Consistent marginals for the spin-1 XX chain with a field along x and a three-spin term

Each site n ∈ ℤ has a spin Sₙ of length 1 (ħ = 1), and

H = Σₙ [−(SˣₙSˣₙ₊₁ + SʸₙSʸₙ₊₁) − 0.5 Sˣₙ + 0.25 (SˣₙSᶻₙ₊₁Sˣₙ₊₂ + SʸₙSᶻₙ₊₁Sʸₙ₊₂)].

Bound the ground-state energy per site, e, by requiring a cluster's density matrix to look translation invariant.

Gaps and percentages come from the printed, rounded numbers, unless stated otherwise.

On S₁S₂S₃, sharing each term equally among its copies gives

K = −(1/2) (Sˣ₁Sˣ₂ + Sʸ₁Sʸ₂ + Sˣ₂Sˣ₃ + Sʸ₂Sʸ₃) − (1/6) (Sˣ₁ + Sˣ₂ + Sˣ₃) + (1/4) (Sˣ₁Sᶻ₂Sˣ₃ + Sʸ₁Sᶻ₂Sʸ₃),

whose translates add up to H. The lowest of the 27 levels of K is −1.6467. So e ≥ −1.6467 (bounds are verified and rounded outwards). Averaged over translations, the true state has the same reduced density matrix (marginal) on S₁S₂ and S₂S₃, and minimizing ⟨K⟩ under that condition raises the bound to −1.6214. To see what matters, each row below requires one more operator to have the same mean on all its copies in the cluster. Each was picked for its gain and simplicity, from up to 13 tried at that step.

operator | copies' means in the previous optimal density matrix | e ≥ | part of the full gain so far
Sˣₙ | 0.922, 0.862, 0.922 | −1.6258 | 83%
(Sᶻₙ)² | 0.455, 0.517, 0.455 | −1.6216 | 99%

The multipliers of these conditions add terms that cancel between translates. Rounded, they give the certificate

K′ = −0.5 (Sˣ₁Sˣ₂ + Sʸ₁Sʸ₂) − 0.5 (Sˣ₂Sˣ₃ + Sʸ₂Sʸ₃) + 0.15 Sˣ₁ − 0.8 Sˣ₂ + 0.15 Sˣ₃ + 0.25 (Sˣ₁Sᶻ₂Sˣ₃ + Sʸ₁Sᶻ₂Sʸ₃) − 0.05 (Sᶻ₁)² + 0.1 (Sᶻ₂)² − 0.05 (Sᶻ₃)².

The lowest of the 27 levels of K′ is −1.62184. So e ≥ −1.6219. The last row's −1.6216 uses the multipliers before rounding, and the full −1.6214 uses all the conditions, in separate certificates.

On S₁…S₄, equal shares give −1.6224, and equal marginals on S₁S₂S₃ and S₂S₃S₄ give −1.5977.

operator | copies' means in the previous optimal density matrix | e ≥ | part of the full gain so far | lost if only this row is dropped (from unrounded values)
(Sˣₙ)² | 0.950, 0.913, 0.913, 0.950 | −1.6097 | 51% | under 0.1%
SˣₙSˣₙ₊₁ + SʸₙSʸₙ₊₁ | 1.15, 1.04, 1.15 | −1.6015 | 85% | 35%
Sˣₙ | 0.926, 0.915, 0.915, 0.926 | −1.5998 | 91% | 11%
(Sᶻₙ)² | 0.478, 0.502, 0.502, 0.478 | −1.5989 | 95% | 4%
SᶻₙSˣₙ₊₁ | −0.150, −0.112, −0.123 | −1.5987 | 96% | 0.7%

Rounded, the multipliers of these conditions give

K″ = −0.25 (Sˣ₁Sˣ₂ + Sʸ₁Sʸ₂) − 0.5 (Sˣ₂Sˣ₃ + Sʸ₂Sʸ₃) − 0.25 (Sˣ₃Sˣ₄ + Sʸ₃Sʸ₄) + 0.15 Sˣ₁ − 0.4 Sˣ₂ − 0.4 Sˣ₃ + 0.15 Sˣ₄ + 0.125 (Sˣ₁Sᶻ₂Sˣ₃ + Sʸ₁Sᶻ₂Sʸ₃) + 0.125 (Sˣ₂Sᶻ₃Sˣ₄ + Sʸ₂Sᶻ₃Sʸ₄) − 0.05 (Sᶻ₁)² + 0.05 (Sᶻ₂)² + 0.05 (Sᶻ₃)² − 0.05 (Sᶻ₄)².

The multiplier of (Sˣₙ)² rounds to zero. The multiplier of SᶻₙSˣₙ₊₁ rounds to zero. The lowest of the 81 levels of K″ is −1.6001. So e ≥ −1.6001. The last row's −1.5987 uses the multipliers before rounding, and the full −1.5977 uses all the conditions, in separate certificates.

Matrix-product states of bond dimension χ give e ≤ −1.587 (χ = 2), −1.5884 (χ = 4) and −1.5885 (χ = 8 to 32). The best product state found has −1.5123, so the correlation energy is about 0.0762. The table's three lower bounds impose no condition, equal means for the terms of H, and equal marginals. The gap from the third to −1.5885 is given relative to the correlation energy.

cluster | states | no condition | terms of H | marginals | gap | time
S₁S₂S₃ | 27 | −1.6467 | −1.6258 | −1.6214 | 43% | 0.03 s
S₁…S₄ | 81 | −1.6224 | −1.6012 | −1.5977 | 12% | 0.1 s

Hence −1.5977 ≤ e ≤ −1.5885. The lower bound comes from the marginals on S₁…S₄, by a separate certificate that is not printed. On S₁…S₄, operators outside H close 28% of the gap left at −1.6012.

uncertified mean | optimum on 3 spins | on 4 | trial state
SˣₙSˣₙ₊₁ + SʸₙSʸₙ₊₁ | 1.116 | 1.095 | 1.082
Sˣₙ | 0.900 | 0.927 | 0.945
SˣₙSᶻₙ₊₁Sˣₙ₊₂ + SʸₙSᶻₙ₊₁Sʸₙ₊₂ | −0.222 | −0.155 | −0.137
(Sᶻₙ)² | 0.499 | 0.498 | 0.498

The optimum has entropy under 0.01 bits on S₁S₂S₃ but 0.43 on S₁S₂, a drop that no translation-invariant state can have. On S₁…S₄ the drop is 0.34 bits.

With coefficient g on O = SˣₙSᶻₙ₊₁Sˣₙ₊₂ + SʸₙSᶻₙ₊₁Sʸₙ₊₂, equal marginals within S₁…S₄ and freshly optimized trial states with χ ≤ 16 give:

g | e ≥ | e ≤ | product state | gap | ⟨O⟩ at the optimum | in the trial state
0.125 | −1.5829 | −1.5754 | −1.5031 | 10% | −0.080 | −0.071
0.25 | −1.5977 | −1.5885 | −1.5123 | 12% | −0.155 | −0.137
0.375 | −1.622 | −1.609 | −1.527 | 16% | −0.222 | −0.195
0.5 | −1.653 | −1.637 | −1.547 | 18% | −0.279 | −0.244
0.75 | −1.735 | −1.707 | −1.597 | 25% | −0.366 | −0.317